Electron capture from Be³⁺ (n = 3) into Na¹⁰⁺ (n = 7)

An electron in ℝ³ has H = −½Δ − 11/r_A − 4/r_B in atomic units, with A and B fixed R apart. In ξ = (r_A+r_B)/R and η = (r_B−r_A)/R, the level 9lσ of NaBe¹⁴⁺ has axial angular momentum m = 0, no node in ξ and 8 nodes in η, and 10mσ has one more in η (the names are those of the united atom). How close do their energies E come for 15 ≤ R ≤ 25?

Bounds are rounded outwards (lower ones down, upper ones up). Percentages and the tables' bounds on the gap come from the printed numbers.

A's n = 7 parabolic state with n₁ = 0, n₂ = 6 has E ≈ −121/98 − 4/R − 252/(11R²) − 136.1/R³, and B's n = 3 state with n₂ = 2 has E ≈ −8/9 − 11/R − 99/(4R²) − 99/(2R³). To order 1/R these uncertified curves meet at 7/(305/882) = 20.2, and with all their terms at 19.9. Their combinations have 6 + 2 = 8 or 9 nodes in η.

With E = −2p²/R², 2r_Ar_B(H−E) is the sum of X = −∂(ξ²−1)∂ + p²(ξ²−1) − 15Rξ on ξ > 1 and Y = −∂(1−η²)∂ + p²(1−η²) − 7Rη on |η| < 1. Both levels use X's lowest eigenvalue α, with Y's ninth or tenth β. Those never coincide, so 9lσ and 10mσ can't cross. As α + β grows with p and vanishes at a level, the level is above a trial energy exactly when α + β > 0 there. On Laguerre and Legendre series, X and Y are diagonal plus a sum of squares. Dropping the squares beyond a cut gives exact floors under α and β, and zeroing the coefficients beyond it gives ceilings.
At R = 19.52 and p = 17.07, 9lσ has α ≤ −267.28 and β ≤ 267.03, so α + β ≤ −0.25, and 10mσ has α ≥ −267.29 and β ≥ 267.34, so α + β ≥ 0.05. In Y, 291.4(1−η²) − 136.6η crests at η = −0.23 with the value 307.4, 40.4 above 9lσ's β ≈ 267.0, so the electron has to tunnel from B to A.

At 19.52, cuts at N Laguerre and L Legendre terms give:
N | L | 9lσ | 10mσ | apart by at least | time
2 | 17 | [−2.68, −1.52] | [−2.60, −1.39] | overlap | 20 ms
2 | 19 | [−2.04, −1.52] | [−1.60, −1.47] | overlap | 20 ms
2 | 21 | [−1.596, −1.529] | [−1.558, −1.514] | overlap | 20 ms
3 | 24 | [−1.5335, −1.5313] | [−1.5297, −1.5286] | 0.0016 | 20 ms
3 | 27 | [−1.53176, −1.53164] | [−1.52900, −1.52887] | 0.00264 | 30 ms
4 | 27 | [−1.53167, −1.53164] | [−1.52890, −1.52888] | 0.00274 | 20 ms

From 15 to 25 the two trade places. The last column has each one's probability (uncertified) of being on B's side of the crest in Y's potential.
R | 9lσ | 10mσ | gap ≤ | on B
15 | [−1.776, −1.775] | [−1.676, −1.675] | 0.11 | 0.86, 0.18
19 | [−1.5511, −1.5510] | [−1.5424, −1.5423] | 0.0088 | 0.93, 0.07
19.4 | [−1.5357, −1.5356] | [−1.5323, −1.5322] | 0.0035 | 0.70, 0.30
19.52 | [−1.531649, −1.531648] | [−1.528883, −1.528882] | 0.00277 | 0.41, 0.59
19.7 | [−1.5269, −1.5268] | [−1.5229, −1.5228] | 0.0041 | 0.10, 0.90
20 | [−1.5201, −1.5200] | [−1.5122, −1.5121] | 0.0080 | 0.01, 0.99
25 | [−1.444, −1.443] | [−1.374, −1.373] | 0.071 | <0.01, >0.99

A table says nothing between its rows, but the product RE falls as R grows, by the virial theorem. So on a stretch [x, y] the gap is at least (y × 10mσ's floor at y − x × 9lσ's ceiling at x)/y. For instance,
on [23.9, 25], (23.9×1.456 − 25×1.374)/25 ≥ 0.0179;
on [22.97, 23.9], (22.97×1.469 − 23.9×1.399)/23.9 ≥ 0.0128;
on [22.24, 22.97], (22.24×1.479 − 22.97×1.422)/22.97 ≥ 0.00999;
on [19.523, 19.544], (19.523×1.5315 − 19.544×1.5282)/19.544 ≥ 0.00165;
on [19.503, 19.523], (19.503×1.5321 − 19.523×1.5288)/19.523 ≥ 0.00173;
on [19.482, 19.503], (19.482×1.5328 − 19.503×1.5294)/19.503 ≥ 0.00174;
on [15.1, 16.22], (15.1×1.767 − 16.22×1.629)/16.22 ≥ 0.0159;
on [15, 15.1], (15×1.775 − 15.1×1.672)/15.1 ≥ 0.0912.
43 stretches prove a gap of at least 0.00150, 76 stretches (2.4 s) prove 0.00250, and 158 stretches (5.1 s) prove 0.00272. So the least gap is in [0.00272, 0.00277], which fixes it to 1.8%; its top end is 0.31% of Be³⁺'s n = 3 binding energy.

The slopes of the two series differ by 7/R² + 3.68/R³ − 260/R⁴ = 0.0171 at R = 19.5. With that, Landau–Zener theory (no bound) gives even odds of capture in one passage at the radial speed π(0.00277)²/(2 ln 2 × 0.0171) = 0.0010.